Proving Temple's hypothesis for ¹Ag, ³B₂u and ¹B₂u in He₂H₂⁴⁺ (75° rhombus, R = 1.5 bohr)

Two electrons move in the continuum around fixed nuclei: H(1), He(1), H(2) and He(2) go round a rhombus of side R, whose angle at H(1) is 75°, where R = 1.5. In atomic units Ĥ = h₁ + h₂ + 1/r₁₂, with h = −∇²/2 − 1/r_H(1) − 2/r_He(1) − 1/r_H(2) − 2/r_He(2). Energies omit the nuclear repulsion, 4·2/1.5 + 4/1.826 + 1/2.38 ≈ 7.944. The point group is D2h, with H(1) at (1.19, 0, 0), He(1) at (0, 0.91, 0), H(2) at (−1.19, 0, 0) and He(2) at (0, −0.91, 0). In each of the sectors ¹Ag (totally symmetric), ³B₂u (transforming like y) and ¹B₂u, the levels are E₀ ≤ E₁ ≤ …, with each multiplet counted once. How much repulsion must a bound on E₁ keep for Temple's inequality to bound E₀?

Bounds are rounded outwards (lower ones and ρ down, upper ones up). Gaps and widths come from the printed numbers, and the gaps are rounded up.

For a normalized ψ of K symmetrized correlated Gaussians, λ = ⟨Ĥ⟩ is an upper bound and r = (Ĥ − λ)ψ is the residual. If λ < ρ ≤ E₁, then (Ĥ − E₀)(Ĥ − ρ) ≥ 0, which gives Temple's E₀ ≥ λ − ‖r‖²/(ρ − λ). Even with half its kinetic energy, h is certified to stay above −7.1. So with T the electrons' kinetic energy and any s > 0, Ĥ + c ≥ (T + s)/2 for c = 14.2 + s/2. Dividing the product by Ĥ + c discounts the residual's short wavelengths, and gives the weighted bound E₀ ≥ λ − μ(ρ + c)/(ρ − λ) for a certified μ ≥ 2⟨r|(T + s)⁻¹|r⟩. Both norms are rounded up far enough to cover the rounding of λ.

The states of h below −0.83 are counted by the eigenvalues above 1 of its Birman–Schwinger kernel. Expanding that in 2024 Sturmians, with a bound on the rest, shows that eigenvalue number 30 is at most 0.973, so there are only 29: 7×ag + 5×b₂u + 5×b₃u + 5×b₁u + 2×b₁g + 2×b₃g + 2×b₂g + au. Gaussian orbitals |i⟩ approximate those, and 3×ag + b₃u + 2×b₂u + b₁g + b₃g + b₂g more, marked °, allow for correlation. Bounds on their residuals prove h ≥ Σ eᵢ|i⟩⟨i| − 0.83(1 − P), where P projects on all 38. These are the main ones used below, with their radius about the centre of charge, their mean inverse distance from each kind of centre (which shows where they sit) and their e:

orbital | √⟨r²⟩ | ⟨1/r_H(1)⟩ | ⟨1/r_He(1)⟩ | e
1ag | 1.05 | 0.76 | 1.24 | −4.791
1b₂u | 1.21 | 0.65 | 1.41 | −4.089
2ag | 1.6 | 0.87 | 0.84 | −2.528
3ag | 2.2 | 0.52 | 0.61 | −2.135
2b₂u | 2.6 | 0.41 | 0.56 | −1.763
5b₂u | 4.6 | 0.26 | 0.32 | −1.008
7b₂u° | 2.8 | 0.51 | 1.07 | −0.327

Without repulsion a configuration has its bare energy, the sum of its e. A state with an electron outside P is only known to lie above −4.791 − 0.83 = −5.621, a ceiling on every bound from these orbitals. Bazley's projection restores part of the repulsion: by Cauchy–Schwarz, 1/r₁₂ is at least the operator that is (Q r₁₂ Q)⁻¹ on a set Q of configurations and 0 elsewhere, so that replacement lowers every level. A bound is set either by an eigenvalue of the matrix inside Q or by something left outside. Q starts from the lowest two configurations. Each later step adds the lowest one outside if that holds the bound down, and otherwise the one that gains most at that step. The first few give a certificate: with their bare energies D on a diagonal and a rounded matrix M ≥ Q r₁₂ Q, completing squares in D + M⁻¹ − x leaves as many negative ones as there are eigenvalues below x. That is done with the exact M⁻¹ and shown rounded, without terms under 0.0005, and rounding M and x can leave it a little below the table's row for the same configurations. The conclusions use each table's last row, and not these short certificates. Each table also shows how far below λ the two bounds on E₀ fall with that ρ, rounded up.

¹Ag has 10·11/2 (ag⊗ag) + 7·8/2 (b₂u⊗b₂u) + 6·7/2 (b₃u⊗b₃u) + 5·6/2 (b₁u⊗b₁u) + 3·4/2 (b₁g⊗b₁g) + 3·4/2 (b₃g⊗b₃g) + 3·4/2 (b₂g⊗b₂g) + 1·2/2 (au⊗au) = 138 configurations. With K = 256 (110 s), λ = −8.71707313, ‖r‖² = 0.0648, s = 2, c = 15.2 and μ = 1.64×10⁻⁶.

added to Q | its bare energy | ρ set by | ρ | ρ − λ | Temple gap | weighted gap
nothing |  | (1b₂u)² | −8.178 | 0.53907313 | 0.121 | 0.00002137
(1ag)² | −4.791 − 4.791 = −9.582 | (1b₂u)² | −8.178 | 0.53907313 | 0.121 | 0.00002137
(1b₂u)² | −4.089 − 4.089 = −8.178 | Q's matrix | −7.430 | 1.28707313 | 0.0504 | 0.00000991
1b₂u 2b₂u | −4.089 − 1.763 = −5.852 | Q's matrix | −7.413 | 1.30407313 | 0.0497 | 0.00000980
1b₂u 7b₂u° | −4.089 − 0.327 = −4.416 | Q's matrix | −7.404 | 1.31307313 | 0.0494 | 0.00000974
1b₂u 5b₂u | −4.089 − 1.008 = −5.097 | Q's matrix | −7.394 | 1.32307313 | 0.0490 | 0.00000968
(2ag)² | −2.528 − 2.528 = −5.056 | Q's matrix | −7.389 | 1.32807313 | 0.0488 | 0.00000965
all 138 |  | Q's matrix | −7.332 | 1.38507313 | 0.0468 | 0.00000932

Dropping the repulsion already gives ρ > λ. For the first three, with x = −7.414:

rows of M | rows of M⁻¹, to four decimals | diagonal of D + M⁻¹ − x
1.352  −0.401  −0.017 | 0.8049  0.2187  0.0306 | −1.3631
−0.401  1.519  −0.310 | 0.2187  0.7338  0.0870 | −0.0302
−0.017  −0.310  2.659 | 0.0306  0.0870  0.3864 | 1.9484

The quadratic form is about 1.948(v₃ + 0.016v₁ + 0.045v₂)² − 1.364(v₁ − 0.159v₂)² + 0.0006v₂². Outside Q nothing is below 1ag 2ag at −7.319, so E₁ ≥ −7.414, against the table's −7.413.

³B₂u has 10·7 (ag⊗b₂u) + 6·3 (b₃u⊗b₁g) + 5·3 (b₁u⊗b₃g) + 3·1 (b₂g⊗au) = 106 configurations. With K = 256 (110 s), λ = −8.28975431, ‖r‖² = 0.0642, s = 5, c = 16.7 and μ = 7.81×10⁻⁷.

added to Q | its bare energy | ρ set by | ρ | ρ − λ | Temple gap | weighted gap
nothing |  | 1b₂u 2ag | −6.617 | 1.67275431 | 0.0384 | 0.00000471
1ag 1b₂u | −4.791 − 4.089 = −8.880 | 1b₂u 2ag | −6.617 | 1.67275431 | 0.0384 | 0.00000471
1b₂u 2ag | −4.089 − 2.528 = −6.617 | 1ag 2b₂u | −6.554 | 1.73575431 | 0.0370 | 0.00000457
1ag 2b₂u | −4.791 − 1.763 = −6.554 | 1b₂u 3ag | −6.224 | 2.06575431 | 0.0311 | 0.00000397
1b₂u 3ag | −4.089 − 2.135 = −6.224 | Q's matrix | −6.175 | 2.11475431 | 0.0304 | 0.00000389
1ag 5b₂u | −4.791 − 1.008 = −5.799 | Q's matrix | −6.167 | 2.12275431 | 0.0303 | 0.00000388
1ag 7b₂u° | −4.791 − 0.327 = −5.118 | Q's matrix | −6.158 | 2.13175431 | 0.0302 | 0.00000387
all 106 |  | Q's matrix | −6.146 | 2.14375431 | 0.0300 | 0.00000385

Dropping the repulsion already gives ρ > λ. For the first three, with x = −6.175:

rows of M | rows of M⁻¹, to four decimals | diagonal of D + M⁻¹ − x
1.851  −0.175  −0.220 | 0.5501  0.0477  0.0453 | −2.1549
−0.175  2.011  0.008 | 0.0477  0.5014  0.0024 | 0.0594
−0.220  0.008  2.662 | 0.0453  0.0024  0.3794 | 0.0004

The quadratic form is about −2.155(v₁ − 0.022v₂ − 0.021v₃)² + 0.0605(v₂ + 0.057v₃)² + 0.0012v₃². Outside Q nothing is below 1b₂u 3ag at −6.224, so E₁ ≥ −6.224.

¹B₂u has 10·7 (ag⊗b₂u) + 6·3 (b₃u⊗b₁g) + 5·3 (b₁u⊗b₃g) + 3·1 (b₂g⊗au) = 106 configurations. With K = 256 (100 s), λ = −7.7187164, ‖r‖² = 0.0649, s = 5, c = 16.7 and μ = 1.53×10⁻⁶.

added to Q | its bare energy | ρ set by | ρ | ρ − λ | Temple gap | weighted gap
nothing |  | 1b₂u 2ag | −6.617 | 1.1017164 | 0.0590 | 0.0000141
1ag 1b₂u | −4.791 − 4.089 = −8.880 | 1b₂u 2ag | −6.617 | 1.1017164 | 0.0590 | 0.0000141
1b₂u 2ag | −4.089 − 2.528 = −6.617 | 1ag 2b₂u | −6.554 | 1.1647164 | 0.0558 | 0.0000134
1ag 2b₂u | −4.791 − 1.763 = −6.554 | 1b₂u 3ag | −6.224 | 1.4947164 | 0.0435 | 0.0000108
1b₂u 3ag | −4.089 − 2.135 = −6.224 | Q's matrix | −6.168 | 1.5507164 | 0.0419 | 0.0000104
1ag 5b₂u | −4.791 − 1.008 = −5.799 | Q's matrix | −6.160 | 1.5587164 | 0.0417 | 0.0000104
1ag 7b₂u° | −4.791 − 0.327 = −5.118 | Q's matrix | −6.149 | 1.5697164 | 0.0414 | 0.0000103
all 106 |  | Q's matrix | −6.139 | 1.5797164 | 0.0411 | 0.0000103

Dropping the repulsion already gives ρ > λ. For the first three, with x = −6.166:

rows of M | rows of M⁻¹, to four decimals | diagonal of D + M⁻¹ − x
1.048  −0.284  −0.245 | 1.0214  0.1666  0.0945 | −1.6926
−0.284  1.740  0.003 | 0.1666  0.6019  0.0148 | 0.1509
−0.245  0.003  2.644 | 0.0945  0.0148  0.3870 | −0.0010

The quadratic form is about −1.693(v₁ − 0.098v₂ − 0.056v₃)² + 0.167(v₂ + 0.144v₃)² + 0.0008v₃². Outside Q nothing is below 1b₂u 3ag at −6.224, so E₁ ≥ −6.224.

Below, E₀ is enclosed by λ and the smallest gap. Separate Ritz calculations bound E₁ from above. The width of E₀'s enclosure is given relative to the ionization energy (the ion's ground energy, from a separate trial function, less this level's upper bound: −4.790 + 8.717 = 3.927 for ¹Ag, −4.790 + 8.289 = 3.499 for ³B₂u, −4.790 + 7.718 = 2.928 for ¹B₂u).

sector | leading configurations of E₀ → E₁ (uncertified) | E₀ | width | E₁ | E₁ − E₀
¹Ag | (1ag)² (94%) → (1b₂u)² (84%) | [−8.71708245, −8.71707313] | 0.00024% | [−7.332, −7.277] | [1.385, 1.441]
³B₂u | 1ag 1b₂u (over 99%) → 1ag 2b₂u (93%) | [−8.28975816, −8.28975431] | 0.00011% | [−6.146, −6.137] | [2.143, 2.153]
¹B₂u | 1ag 1b₂u (95%) → 1ag 2b₂u (82%) | [−7.7187267, −7.7187164] | 0.00035% | [−6.139, −6.128] | [1.579, 1.591]

The second Ritz value of ψ's Gaussians, −6.118 in ³B₂u and −6.114 in ¹B₂u, is above E₁ and would be a false ρ. The lowest triplet is ³B₂u, as the same methods give ³B₃u ≥ −7.347, ³B₁u ≥ −6.810, ³Ag ≥ −6.729 and at least −6.635 in every other sector.